The saturation field of the spin-(½, 1) XXZ comb with single-ion anisotropy

Each cell n ∈ ℤ has spins aₙ and bₙ of lengths ½ and 1 (ħ = 1), and

H = H₀ − h Sᶻ_total, with H₀ = Σₙ [−(aˣₙaˣₙ₊₁ + aʸₙaʸₙ₊₁) − 3 aᶻₙaᶻₙ₊₁ + 2 [aˣₙbˣₙ + aʸₙbʸₙ + (bᶻₙ)²] + 6 aᶻₙbᶻₙ].

Bracket h_sat, the least h at which the polarized state is a ground state.

Bounds and percentage ranges are rounded outwards (lower ends down, upper ends up). Excesses come from the printed numbers.

The polarized state has ⟨H₀⟩ = −3 × 1/4 + 6 × 1/2 + 2 × 1 = 4.25 per cell. A magnon (one spin lowered by a step) of momentum k costs an eigenvalue of h + T, where the Hermitian matrix T has

T_aa = −3 − cos k, T_bb = −5, T_ab = √2.

With u = cos k, det(h + T) = h² − uh − 8h + 5u + 13. This is (h − 6)(h − 3) at k = 0 and h² − 7h + 8 at k = π. Over all k, the largest root in h occurs at k = 0. Below it a magnon lowers the energy, so h_sat ≥ h₁ = 6, where det(h + T) = −(u − 1).

For each spin let ν = s − Sᶻ and β = S⁺/√(2s). Then, summing the quadratic form over sites, H = const + β†(h + T)β + V, with

V = Σₙ [−3 ν(aₙ)ν(aₙ₊₁) + 6 ν(aₙ)ν(bₙ) + (h − 1) ν(bₙ)(ν(bₙ) − 1)/2].

At h = 6, with |A|² = A†A, β†(h + T)β = Σₙ [(1/2) |a⁺ₙ − a⁺ₙ₊₁|² + (1/2) |2a⁺ₙ + b⁺ₙ|²]. Magnons attract through ν(aₙ)ν(aₙ₊₁), so h₁ might not suffice.

N magnons that change H₀ by E prove h_sat ≥ −E/N. A site named twice is lowered twice. On Bloch sums of the magnon pairs a₁a₂, a₁b₂, b₁a₂ and b₁b₂ with momentum π, H₀ changes by [[−9, √2, √2, 0], [√2, −8, 0, √2], [√2, 0, −8, √2], [0, √2, √2, −10]], with lowest level at most −11.7465, so h_sat ≥ 5.8732, not yet above h₁. Each row below limits the span from the first magnon to the last, in sites ordered a₁, b₁, a₂, …, which cramps the larger N.

N | greatest span | states | momentum | mean span | h_sat ≥ | above h₁?
2 | 48 | 97 | 0 | 4.2 | 6.02034 | yes
3 | 24 | 600 | 0 | 4.9 | 6.07364 | yes
4 | 12 | 644 | 0 | 6.4 | 6.14846 | yes
5 | 8 | 404 | 0 | 7.5 | 6.02726 | yes
6 | 6 | 144 | 0 | 5.5 | 4.10021 | no

The four magnons favour a₁a₂a₃a₄ (18%), a₁a₂a₃b₄ (11%) and b₁a₂a₃a₄ (11%), with the rest spread over other configurations. A matrix-product state of bond dimension 16 has ⟨H₀⟩ ≤ −2.255121 and ⟨Sᶻ⟩ ≥ 0.499999 per cell, which gives h_sat ≥ (4.25 + 2.255121)/(1.5 − 0.499999) ≥ 6.50511.

From above, H is the sum of the translates of

K = −(aˣ₁aˣ₂ + aʸ₁aʸ₂) − 3 aᶻ₁aᶻ₂ + 2 [aˣ₁bˣ₁ + aʸ₁bʸ₁ + (bᶻ₁)²] + 6 aᶻ₁bᶻ₁ − h[(1/2) (aᶻ₁ + aᶻ₂) + bᶻ₁],

whose polarized state lies below all its states with 1, 2, 3 and 4 magnons beyond h ≈ 9.895, 6.336, 2.876 and 0.000, so h_sat ≤ 9.895. Longer runs of sites, and added terms that cancel between translates, give these upper bounds:

best cluster tried of each length | equal shares | best terms added | excess over 6.50511 | time
a₁b₁a₂ | 9.895 | 6.548 | 0.66% | 0.03 s
a₁…b₂ | 6.542 | 6.542 | 0.57% | 0.04 s
a₁…a₃ | 8.530 | 6.5096 | 0.069% | 0.07 s
a₁…b₃ | 6.528 | 6.5096 | 0.069% | 0.1 s
a₁…a₄ | 7.943 | 6.50582 | 0.011% | 0.5 s

So 6.50511 ≤ h_sat ≤ 6.50582, which exceeds h₁ by 8.4 to 8.5%. The lower bound comes from the matrix-product state, and the upper from the row a₁…a₄, by separate certificates that are not printed.

With coupling g on (bᶻₙ)², and 2, 3 and 4 magnons kept within spans of only 32, 16 and 10 sites, which can understate or hide their binding:

g | h₁ | reached at | from 2 to 4 magnons | best upper bound on a₁…a₄
0.5 | (15 + √33)/4 ≈ 5.1861 | k = 0 | 5.8097 (N = 4) | 6.3586
1 | 4 + √2 ≈ 5.4142 | k = 0 | 5.8876 (N = 4) | 6.3956
3 | 5 + √3 ≈ 6.7321 | k = 0 | no clear gain | 6.7821
4 | (11 + √17)/2 ≈ 7.5616 | k = 0 | not needed | 7.5616
6 | (13 + √33)/2 ≈ 9.3723 | k = 0 | not needed | 9.3723